Anticommutation bounds for Ising bonds with mixed axes in a field on a ring of 12 with third-neighbour bonds

With Pauli matrices X, Y, Z on 12 sites, H is the sum of
−XᵢXⱼ on i–j = 1–2, 1–10, 2–3, 2–5, 3–4, 3–12, 4–7, 5–6, 6–7, 6–9, 7–8, 8–11, 9–10, 10–11, 11–12
−3ZᵢZⱼ on i–j = 1–4, 1–12, 2–11, 3–6, 4–5, 5–8, 7–10, 8–9, 9–12
−2Zᵢ on every site
Bound its lowest eigenvalue E₀.

Bounds, including those on the stars' eigenvalues, are rounded outwards (lower ones down, upper ones up). Percentages come from the printed bounds.

The 36 terms alone give E₀ ≥ −15×1 − 9×3 − 12×2 = −66. If strings P anticommute in pairs, (Σ cP)² = Σ c². Split H into such groups, and add up their minima:
  −X₁X₂ − 3Z₁Z₁₂ ≥ −√10
  −X₁X₁₀ − 2Z₁ ≥ −√5
  −X₂X₃ − 2Z₂ ≥ −√5
  −X₂X₅ − 3Z₄Z₅ ≥ −√10
  −X₃X₄ − 3Z₁Z₄ ≥ −√10
  −X₃X₁₂ − 2Z₁₂ ≥ −√5
  −X₄X₇ − 3Z₇Z₁₀ ≥ −√10
  −X₅X₆ − 2Z₅ ≥ −√5
  −X₆X₇ − 2Z₆ ≥ −√5
  −X₆X₉ − 3Z₃Z₆ ≥ −√10
  −X₇X₈ − 3Z₅Z₈ ≥ −√10
  −X₈X₁₁ − 3Z₂Z₁₁ ≥ −√10
  −X₉X₁₀ − 3Z₈Z₉ ≥ −√10
  −X₁₀X₁₁ − 2Z₁₁ ≥ −√5
  −X₁₁X₁₂ − 3Z₉Z₁₂ ≥ −√10
  the 6 terms left, one by one, ≥ −12
So E₀ ≥ −9×√10 − 6×√5 − 6×2 ≥ −53.877.

Halving some terms between two groups does better:
  −X₁X₂ − 3Z₁Z₄ ≥ −√10
  −0.5X₁X₁₀ − 2Z₁ ≥ −√4.25
  −0.5X₁X₁₀ − 2Z₁₀ ≥ −√4.25
  −X₂X₃ − 3Z₂Z₁₁ ≥ −√10
  −0.5X₂X₅ − 2Z₂ ≥ −√4.25
  −0.5X₂X₅ − 2Z₅ ≥ −√4.25
  −X₃X₄ − 3Z₄Z₅ ≥ −√10
  −0.5X₃X₁₂ − 2Z₃ ≥ −√4.25
  −0.5X₃X₁₂ − 2Z₁₂ ≥ −√4.25
  −0.5X₄X₇ − 2Z₄ ≥ −√4.25
  −0.5X₄X₇ − 2Z₇ ≥ −√4.25
  −X₅X₆ − 3Z₅Z₈ ≥ −√10
  −X₆X₇ − 3Z₃Z₆ ≥ −√10
  −0.5X₆X₉ − 2Z₆ ≥ −√4.25
  −0.5X₆X₉ − 2Z₉ ≥ −√4.25
  −X₇X₈ − 3Z₈Z₉ ≥ −√10
  −0.5X₈X₁₁ − 2Z₈ ≥ −√4.25
  −0.5X₈X₁₁ − 2Z₁₁ ≥ −√4.25
  −X₉X₁₀ − 3Z₉Z₁₂ ≥ −√10
  −X₁₀X₁₁ − 3Z₇Z₁₀ ≥ −√10
  −X₁₁X₁₂ − 3Z₁Z₁₂ ≥ −√10
So E₀ ≥ −9×√10 − 12×√4.25 ≥ −53.200.

Or split H into stars, each with the field on a site and half of each of its bonds. Their lowest eigenvalues are at least −5.1 for {1,4,5,8,9,12} and −3.808 for {2,3,6,7,10,11}, so E₀ ≥ −53.448.

From above, take a stabilizer state with Z₁ = Z₂ = Z₃ = Z₄ = Z₅ = Z₆ = Z₇ = Z₈ = Z₉ = Z₁₀ = Z₁₁ = Z₁₂ = +1. Then Z₁Z₄ = Z₁·Z₄ = +1, Z₁Z₁₂ = Z₁·Z₁₂ = +1, Z₂Z₁₁ = Z₂·Z₁₁ = +1, Z₃Z₆ = Z₃·Z₆ = +1, Z₄Z₅ = Z₄·Z₅ = +1, Z₅Z₈ = Z₅·Z₈ = +1, Z₇Z₁₀ = Z₇·Z₁₀ = +1, Z₈Z₉ = Z₈·Z₉ = +1 and Z₉Z₁₂ = Z₉·Z₁₂ = +1. The other 15 terms average 0, as each anticommutes with one of these (X₁X₂ with Z₁, X₁X₁₀ with Z₁, X₂X₃ with Z₂, X₂X₅ with Z₂, X₃X₄ with Z₃, X₃X₁₂ with Z₃, X₄X₇ with Z₄, X₅X₆ with Z₅, …). So E₀ ≤ −9×3 − 12×2 = −51.

A Lanczos vector on 4096 states certifies E₀ ≤ −51.61645. Relative to that upper bound, the groups are 3.1% off, the stars 3.5% and the stabilizer state 1.2%. A moment bound minimizes ⟨H⟩ requiring only ⟨O†O⟩ ≥ 0, for O in the span of 1 and:
  the 36 single Paulis (44 moments after symmetry): E₀ ≥ −53.177, 3.0% off
  the 36 terms, knowing only which anticommute (Lovász): E₀ ≥ −53.161, 3.0% off
  the terms, with their true products (104 moments): E₀ ≥ −52.626, 2.0% off
  + all strings on a site or bond (918 moments, 1 s): E₀ ≥ −51.6175, 0.0020% off
  + products of touching terms (1458 moments, 5 s): E₀ ≥ −51.6168, <0.001% off

Uncertified means of each type of term:
term | Lovász | last relaxation | a ground state
XX | 0.282 | 0.083 | 0.083
ZZ | 0.959 | 0.985 | 0.985
Z | 0.959 | 0.992 | 0.992